A four-state model of the inverse-distance sum at B in GaB, bounded by hand

GaB has a bond of 2.51 Å, with z pointing from Ga to B. Take the Coulomb Hamiltonian Ĥ of 6 electrons (30 more are frozen) in 8 orbitals: 8σ² 9σ² 10σ² of Hartree–Fock (RHF) in cc-pVTZ, and the 5 virtual combinations closest to the STO-3G space. A is the inverse-distance sum at B, Σ1/r over the active electrons, with r measured from the B nucleus (in a₀⁻¹).

Keep only the RHF determinant Φ and the normalized parts 10σ² → 11σ² of ĤΦ, 10σ → 11σ of AΦ and 9σ² → 4π² of ĤΦ. In that order, rounding defines a finite model. With rows separated by semicolons, the energy above Φ's, in 0.01 Eh, is
H = [0, 8, 0, 6; 8, 63, 0, 0; 0, 0, 37, 0; 6, 0, 0, 58],
and A = 2.6821 + 0.01B, with
B = [0, 0, 28, 0; 0, 23, 28, 0; 28, 28, 12, 0; 0, 0, 0, −21].
Enclose ⟨B⟩ in the lowest eigenvector ψ of H, whose eigenvalue is E₀. Bounds are rounded outwards.

The bounds on s² and 2sΔ, and the second proof's energy U, are rounded up before they are used. Widths and the percentage come from the printed numbers.

Without its first row and column, H has Gershgorin discs that start at 63, 37 and 58. By interlacing, its second eigenvalue is at least β = 37. The discs of B give −44 ≤ B ≤ 68. A trial vector with mean energy U and variance σ² is within an angle of ψ whose sine s obeys s² ≤ σ²/(σ² + (β − U)²). If B has mean b and variance Δ² in it, splitting ψ along and across it gives b − 2sΔ − s²(b + 44) ≤ ⟨B⟩ ≤ b + 2sΔ + s²(68 − b).

Φ itself has U = b = 0, σ² = 8² + 6² = 100 and Δ² = 28² = 784. So s² ≤ 100/(100 + 37²) ≈ 0.0681, 2sΔ ≤ 14.7, and ⟨B⟩ lies in [−18, 20].

First-order perturbation theory gives (1, −8/63, 0/37, −6/58), and 20 times that rounds to v = (20, −3, 0, −2). Then v·v = 413, Hv = (−36, −29, 0, 4) and Bv = (0, −69, 476, 42), so U = −641/413 ≈ −1.55206, σ² = 2153/413 − U² ≈ 2.8042, b = 123/413 ≈ 0.298 and Δ² = 233101/413 − b² ≈ 564.3. So s² ≤ 2.8042/(2.8042 + 38.552²) ≈ 0.00189, 2sΔ ≤ 2.07, and ⟨B⟩ lies in [−1.9, 2.5].

Correcting each entry but the first by its residual over H_ii − U gives (20, −3 + 33.7/64.6, 0/38.6, −2 − 0.9/59.6), and 5 times that rounds to v = (100, −12, 0, −10). Then v·v = 10244, Hv = (−156, 44, 0, 20) and Bv = (0, −276, 2464, 210), so U = −16328/10244 ≈ −1.5939086, σ² = 26672/10244 − U² ≈ 0.063126, b = 1212/10244 ≈ 0.118 and Δ² = 6191572/10244 − b² ≈ 604.4. So s² ≤ 0.063126/(0.063126 + 38.594²) ≈ 4.24×10⁻⁵, 2sΔ ≤ 0.321, and ⟨B⟩ lies in [−0.21, 0.45].

A second proof needs no gap. If H + λB − L is positive, its mean in ψ gives λ⟨B⟩ ≥ L − E₀ ≥ L − U, with U = −1.5939 from the last v. Each L is just under the lowest eigenvalue of H + λB, found numerically, at the best of 12 round λ of each sign. For λ = 0.01 and L = −1.5951 that matrix is [1.5951, 8, 0.28, 6; 8, 64.8251, 0.28, 0; 0.28, 0.28, 38.7151, 0; 6, 0, 0, 59.3851]. Eliminating from the last row up, exactly but shown rounded, leaves [0.98889, 8, 0.28; 8, 64.8251, 0.28; 0.28, 0.28, 38.7151], then [0.98686, 7.99797; 7.99797, 64.82307], and finally 0.98686 − 7.99797²/64.82307 ≈ 6×10⁻⁵. All pivots are positive, so ⟨B⟩ ≥ (−1.5951 + 1.5939)/0.01 = −0.12.

For λ = −0.01 and L = −1.5979 that matrix is [1.5979, 8, −0.28, 6; 8, 64.3679, −0.28, 0; −0.28, −0.28, 38.4779, 0; 6, 0, 0, 59.8079]. Eliminating from the last row up, exactly but shown rounded, leaves [0.99597, 8, −0.28; 8, 64.3679, −0.28; −0.28, −0.28, 38.4779], then [0.99394, 7.99796; 7.99796, 64.36586], and finally 0.99394 − 7.99796²/64.36586 ≈ 0.0001. All pivots are positive, so ⟨B⟩ ≤ (−1.5979 + 1.5939)/(−0.01) = 0.4.

The second proof's interval is 1.3 times narrower than the first proof's best. Together they put ⟨B⟩ in [−0.12, 0.4], and this model's ⟨A⟩ in [2.6809, 2.6861] a₀⁻¹. Diagonalization (uncertified) gives E₀ = −1.5949, a second eigenvalue of 37.0 against β = 37, and ⟨B⟩ = 0.136, of whose size the width is 382%. With all ¹A₁ states of these orbitals, ⟨A⟩ would be 2.693; the bounds cover neither the truncation nor the rounding.